A wire network of six cells at flux 1/5 per square

· · 1 ·
2 3 1 4
5 6 6 ·
5 · · ·

Equal digits mark the unit squares of one cell, and thin wires follow the cells' outlines. With f = 1/5 flux quanta per square, bound the lowest eigenvalue λ of (−i d/ds − a)², where a is the vector potential along a wire and junctions are Kirchhoff. In a superconductor, λ sets the Little–Parks shift of Tc.

Bounds are rounded outwards (lower ones down, upper ones up). Percentages come from the printed bounds.

From the picture's lower left corner, the junctions are at A(1, 3), B(2, 3), C(3, 3), D(0, 2), E(1, 2), F(2, 2), G(3, 2), H(1, 1). A ring of length P whose flux is δ from an integer costs at least (2πδ/P)². Share out each wire's kinetic energy among rings:

cells enclosed | wires | P | flux | level | share | share×level ≥
1 | BC BF CG FG | 6 | 2/5 | 4π²/225 | 1/4 | 0.0438
2 | AD AE DE | 4 | 1/5 | π²/100 | 1/4 | 0.0246
3 | AB AE BF EF | 4 | 1/5 | π²/100 | 1/4 | 0.0246
4 | CG CG′ | 4 | 1/5 | π²/100 | 1/2 | 0.0493
5 | DE DH EH | 6 | 2/5 | 4π²/225 | 1/4 | 0.0438
6 | EF EH FG GH | 6 | 2/5 | 4π²/225 | 1/2 | 0.0877
1, 4 | BC BF CG′ FG | 8 | 3/5 | π²/100 | 1/4 | 0.0246
2, 3 | AB AD BF DE EF | 6 | 2/5 | 4π²/225 | 1/4 | 0.0438
2, 5 | AD AE DH EH | 8 | 3/5 | π²/100 | 1/4 | 0.0246
1, 2, 3, 5, 6 | AB AD BC CG DH GH | 14 | 8/5 | 4π²/1225 | 1/4 | 0.0080
1, 3, 4, 5, 6 | AB AE BC CG′ DE DH GH | 16 | 8/5 | π²/400 | 1/4 | 0.0061

No wire's shares may exceed 1 in all, and each wire collects share×level from every ring through it. The phase θ is for later.

wire | cells beside it | ℓ | θ = 2πf∫x dy | share used | cost per probability
AB | 3 | 1 | 0 | 1 | 0.0246 + 0.0438 + 0.0080 + 0.0061 = 0.0825
AD | 2 | 2 | 0 | 1 | 0.0246 + 0.0438 + 0.0246 + 0.0080 = 0.1010
AE | 2, 3 | 1 | −2π/5 | 1 | 0.0246 + 0.0246 + 0.0246 + 0.0061 = 0.0799
BC | 1 | 3 | −2π/5 | 1 | 0.0438 + 0.0246 + 0.0080 + 0.0061 = 0.0825
BF | 1, 3 | 1 | −4π/5 | 1 | 0.0438 + 0.0246 + 0.0246 + 0.0438 = 0.1368
CG | 1, 4 | 1 | −6π/5 | 1 | 0.0438 + 0.0493 + 0.0080 = 0.1011
CG′ | 4 | 3 | −8π/5 | 1 | 0.0493 + 0.0246 + 0.0061 = 0.0800
DE | 2, 5 | 1 | 0 | 1 | 0.0246 + 0.0438 + 0.0438 + 0.0061 = 0.1183
DH | 5 | 4 | 2π/5 | 1 | 0.0438 + 0.0246 + 0.0080 + 0.0061 = 0.0825
EF | 3, 6 | 1 | 0 | 1 | 0.0246 + 0.0877 + 0.0438 = 0.1561
EH | 5, 6 | 1 | −2π/5 | 1 | 0.0438 + 0.0877 + 0.0246 = 0.1561
FG | 1, 6 | 1 | 0 | 1 | 0.0438 + 0.0877 + 0.0246 = 0.1561
GH | 6 | 3 | −6π/5 | 1 | 0.0877 + 0.0080 + 0.0061 = 0.1018

The cheapest wire bounds the whole, so λ ≥ 0.0799, set by AE. From above, London's trial state has constant modulus. If its phase winds (1, 0, 0, 0, 1, 0) times around the cells, its loop currents 2πj obey Kirchhoff's equations, with lengths as resistances and winding − flux as the source:

6j₁ − j₃ − j₄ − j₆ = 1 − 2/5
4j₂ − j₃ − j₅ = −1/5
−j₁ − j₂ + 4j₃ − j₆ = −1/5
−j₁ + 4j₄ = −1/5
−j₂ + 6j₅ − j₆ = 1 − 2/5
−j₁ − j₃ − j₅ + 6j₆ = −2/5

Thus j ≈ (0.07801, −0.04204, −0.05310, −0.03050, 0.08493, −0.04836), and Σj×(right side) ≈ 0.14224. Times 4π², over the total length 23, this gives λ ≤ 0.2442. The windings (0, 0, 0, 0, 0, 1) give the next-lowest value, 0.2481.

Solving on each wire gives an exact count. The levels below k² number Σ⌊kℓ/π⌋ plus the negative pivots of the Hermitian matrix with diagonal Σ cot kℓ and off-diagonals −Σexp(iθ)/sin kℓ.

Here every kℓ is below π, so only the pivots count.

k | pivots, A to H | count
0.4449 | 5.01, 3.36, 2.26, 2.24, 3.69, 2.57, 0.536, 0.0040 | 0
0.445 | 5.00, 3.36, 2.26, 2.24, 3.69, 2.56, 0.534, −0.0011 | 1

The count gives 0.197936 ≤ λ ≤ 0.198025. The rings reach 40% of that upper bound, and London's exceeds it by 23%.

The three methods at this and other fields:

flux f | rings' bound, best shares | λ | London's bound | windings
1/20 | 0.0133 | 0.0225 to 0.0226 | 0.0227 | (0, 0, 0, 0, 0, 0)
1/10 | 0.0489 | 0.0879 to 0.0880 | 0.0908 | (0, 0, 0, 0, 0, 0)
1/5 | 0.0854 | 0.197936 to 0.198025 | 0.245 | (1, 0, 0, 0, 1, 0)
3/10 | 0.0992 | 0.216 to 0.217 | 0.240 | (1, 0, 0, 0, 1, 1)
2/5 | 0.0535 | 0.174 to 0.175 | 0.256 | (1, 0, 0, 0, 1, 1)
1/2 | 0.0810 | 0.146 to 0.147 | 0.284 | (1, 0, 1, 0, 1, 1)